Staging in an intercalation compound, with V₄, V₅, V₆, V₇, V₈ and μ

Each gallery of an infinite layered host is empty or full, n = 0 or 1, and full galleries must be at least 4 apart. The energy is the sum over i of w = V₄nᵢ₋₄nᵢ + V₅nᵢ₋₅nᵢ + V₆nᵢ₋₆nᵢ + V₇nᵢ₋₇nᵢ + V₈nᵢ₋₈nᵢ − μnᵢ. Bound the least energy per gallery, E₀, over all sequences, for (V₄, V₅, V₆, V₇, V₈, μ) = (6, 6, 3, 4, 4, 3), (2, 1, 1, 2, 2, 6) and (2, 2, −1, 2, −1, 5).

A sequence is a walk v → v′ on 19 states, the last eight symbols, and w(x) is the cost of appending x, with × if that is forbidden. For any function u, u(v′) − u(v) telescopes, so E₀ ≥ min [w + u(v′) − u(v)] over all steps. Any cycle's mean cost is an upper bound, and the best u reaches the minimum mean cycle.

For (6, 6, 3, 4, 4, 3), no step is cheaper than appending 1 to 00000000, so E₀ ≥ −3. Howard's policy iteration chooses one step p from each state, at first the cheapest. It keeps the best cycle, reroutes the states that miss it, and solves u(v) = w − (cycle mean) + u(v′) along p. The next round takes the steps of least w + u(v′). The table gives each round's p, after rerouting, and its u.

v | w(0) | w(1) | p₁ | u₁
00000000 | 0 | −3 | 1 | 0
00000001 | 0 | × | 0 | 8/3
00000010 | 0 | × | 0 | 7/3
00000100 | 0 | × | 0 | 2
00001000 | 0 | 3 | 0 | 5/3
00010000 | 0 | 3 | 0 | 4/3
00010001 | 0 | × | 0 | 8/3
00100000 | 0 | 0 | 0 | 1
00100001 | 0 | × | 0 | 8/3
00100010 | 0 | × | 0 | 7/3
01000000 | 0 | 1 | 0 | 2/3
01000001 | 0 | × | 0 | 8/3
01000010 | 0 | × | 0 | 7/3
01000100 | 0 | × | 0 | 2
10000000 | 0 | 1 | 0 | 1/3
10000001 | 0 | × | 0 | 8/3
10000010 | 0 | × | 0 | 7/3
10000100 | 0 | × | 0 | 2
10001000 | 0 | 7 | 0 | 5/3

Round 1: repeating (100000000) gives E₀ ≤ −1/3. Take u = u₁. Then no excess Δ = w + u(v′) − u(v) + 1/3 is negative:

v | u | Δ(0) | Δ(1)
00000000 | 0 | 1/3 | 0
00000001 | 8/3 | 0 | ×
00000010 | 7/3 | 0 | ×
00000100 | 2 | 0 | ×
00001000 | 5/3 | 0 | 13/3
00010000 | 4/3 | 0 | 14/3
00010001 | 8/3 | 0 | ×
00100000 | 1 | 0 | 2
00100001 | 8/3 | 0 | ×
00100010 | 7/3 | 0 | ×
01000000 | 2/3 | 0 | 10/3
01000001 | 8/3 | 0 | ×
01000010 | 7/3 | 0 | ×
01000100 | 2 | 0 | ×
10000000 | 1/3 | 0 | 11/3
10000001 | 8/3 | 0 | ×
10000010 | 7/3 | 0 | ×
10000100 | 2 | 0 | ×
10001000 | 5/3 | 0 | 25/3

Δ vanishes along 00000001 → 00000010 → 00000100 → 00001000 → 00010000 → 00100000 → 01000000 → 10000000 → 00000000 → 00000001, which repeats (000000001), which is stage 9, so E₀ = −μ/9 = −1/3. No other cycle ties. A cheapest fault, …(000000001) 0000000001 (000000001)…, pays 1/3 on 00000000 → 00000000. Now vary μ alone. As E₀ is concave, certificates at the crossings and limits (not shown) prove the whole table.

a ground state | E₀ | range
(0) | 0 | μ ≤ 0
(000000001) | −μ/9 | 0 ≤ μ ≤ 9
(000001) | (3 − μ)/6 | 9 ≤ μ ≤ 12
(0000010001) | (9 − 2μ)/10 | 12 ≤ μ ≤ 39/2
(000010001) | (12 − 2μ)/9 | 39/2 ≤ μ ≤ 42
(0001) | (10 − μ)/4 | μ ≥ 42

For (2, 1, 1, 2, 2, 6), no step is cheaper than appending 1 to 00000000, so E₀ ≥ −6.

v | w(0) | w(1) | p₁ | u₁ | p₂ | u₂
00000000 | 0 | −6 | 1 | −15/2 | 1 | −2
00000001 | 0 | × | 0 | −2 | 0 | 3
00000010 | 0 | × | 0 | −5/2 | 0 | 2
00000100 | 0 | × | 0 | −3 | 0 | 1
00001000 | 0 | −4 | 1 | −7/2 | 0 | 0
00010000 | 0 | −5 | 1 | −13/2 | 1 | −1
00010001 | 0 | × | 0 | 0 | 0 | 3
00100000 | 0 | −5 | 1 | −13/2 | 1 | −1
00100001 | 0 | × | 0 | −2 | 0 | 3
00100010 | 0 | × | 0 | −1/2 | 0 | 2
01000000 | 0 | −4 | 1 | −11/2 | 1 | 0
01000001 | 0 | × | 0 | −2 | 0 | 3
01000010 | 0 | × | 0 | −5/2 | 0 | 2
01000100 | 0 | × | 0 | −1 | 0 | 1
10000000 | 0 | −4 | 1 | −11/2 | 0 | −1
10000001 | 0 | × | 0 | −2 | 0 | 3
10000010 | 0 | × | 0 | −5/2 | 0 | 2
10000100 | 0 | × | 0 | −3 | 0 | 1
10001000 | 0 | −2 | 1 | −3/2 | 0 | 0

Gaps are relative to the full range of the energy per gallery, from the minimum to the maximum mean cycle, 1.
Round 1: repeating (0001) gives E₀ ≤ −1/2. The worst step, 10001000 → 00010000, gives E₀ ≥ −13/2 + 3/2 = −5, a gap of 450%.
Round 2: repeating (01000) gives E₀ ≤ −1. Take u = u₂. Then no excess Δ = w + u(v′) − u(v) + 1 is negative:

v | u | Δ(0) | Δ(1)
00000000 | −2 | 1 | 0
00000001 | 3 | 0 | ×
00000010 | 2 | 0 | ×
00000100 | 1 | 0 | ×
00001000 | 0 | 0 | 0
00010000 | −1 | 1 | 0
00010001 | 3 | 0 | ×
00100000 | −1 | 2 | 0
00100001 | 3 | 0 | ×
00100010 | 2 | 0 | ×
01000000 | 0 | 0 | 0
01000001 | 3 | 0 | ×
01000010 | 2 | 0 | ×
01000100 | 1 | 0 | ×
10000000 | −1 | 0 | 1
10000001 | 3 | 0 | ×
10000010 | 2 | 0 | ×
10000100 | 1 | 0 | ×
10001000 | 0 | 0 | 2

Δ vanishes along 00100001 → 01000010 → 10000100 → 00001000 → 00010000 → 00100001, which repeats (00001), which is stage 5, so E₀ = (V₅ − μ)/5 = −1. Other cycles, such as (000010001), have no excess either. In all, 10 steps on 9 states lie on such cycles. The largest eigenvalue of their adjacency matrix is the root 1.1074 of x⁹ − x⁴ − 1, whose logarithm, 0.102, is the residual entropy per gallery. Now vary μ alone.

a ground state | E₀ | range
(0) | 0 | μ ≤ 0
(000000001) | −μ/9 | 0 ≤ μ ≤ 9/4
(00001) | (1 − μ)/5 | 9/4 ≤ μ ≤ 6
(000010001) | (3 − 2μ)/9 | 6 ≤ μ ≤ 24
(0001) | (4 − μ)/4 | μ ≥ 24

For (2, 2, −1, 2, −1, 5), no step is cheaper than appending 1 to 00100000, so E₀ ≥ −1 − 5 = −6.

v | w(0) | w(1) | p₁ | u₁ | p₂ | u₂
00000000 | 0 | −5 | 1 | −3 | 1 | −3
00000001 | 0 | × | 0 | 1 | 0 | 1
00000010 | 0 | × | 0 | 0 | 0 | 0
00000100 | 0 | × | 0 | −1 | 0 | −1
00001000 | 0 | −3 | 1 | −2 | 1 | −2
00010000 | 0 | −3 | 1 | −1 | 0 | −3
00010001 | 0 | × | 0 | 0 | 0 | 0
00100000 | 0 | −6 | 1 | −4 | 1 | −4
00100001 | 0 | × | 0 | 1 | 0 | 1
00100010 | 0 | × | 0 | −1 | 0 | −1
01000000 | 0 | −3 | 1 | −1 | 0 | −3
01000001 | 0 | × | 0 | 1 | 0 | 1
01000010 | 0 | × | 0 | 0 | 0 | 0
01000100 | 0 | × | 0 | −2 | 0 | −2
10000000 | 0 | −6 | 1 | −4 | 1 | −4
10000001 | 0 | × | 0 | 1 | 0 | 1
10000010 | 0 | × | 0 | 0 | 0 | 0
10000100 | 0 | × | 0 | −1 | 0 | −1
10001000 | 0 | −4 | 1 | −3 | 1 | −3

Gaps are relative to the full range, 1.
Round 1: repeating (0001) gives E₀ ≤ −1. A worst step, 00010000 → 00100000, gives E₀ ≥ −4 + 1 = −3, a gap of 200%.
Round 2: repeating (0001) gives E₀ ≤ −1. Take u = u₂. Then no excess Δ = w + u(v′) − u(v) + 1 is negative:

v | u | Δ(0) | Δ(1)
00000000 | −3 | 1 | 0
00000001 | 1 | 0 | ×
00000010 | 0 | 0 | ×
00000100 | −1 | 0 | ×
00001000 | −2 | 0 | 0
00010000 | −3 | 0 | 2
00010001 | 0 | 0 | ×
00100000 | −4 | 2 | 0
00100001 | 1 | 0 | ×
00100010 | −1 | 0 | ×
01000000 | −3 | 0 | 2
01000001 | 1 | 0 | ×
01000010 | 0 | 0 | ×
01000100 | −2 | 0 | ×
10000000 | −4 | 2 | 0
10000001 | 1 | 0 | ×
10000010 | 0 | 0 | ×
10000100 | −1 | 0 | ×
10001000 | −3 | 1 | 0

Δ vanishes along 00010001 → 00100010 → 01000100 → 10001000 → 00010001, which repeats (0001), which is stage 4, so E₀ = (V₄ + V₈ − μ)/4 = −1. The only other such cycle, (000001), shares no state with it, so there is no residual entropy. Now vary μ alone.

a ground state | E₀ | range
(0) | 0 | μ ≤ −1
(000001) | (−1 − μ)/6 | −1 ≤ μ ≤ 5
(0001) | (1 − μ)/4 | μ ≥ 5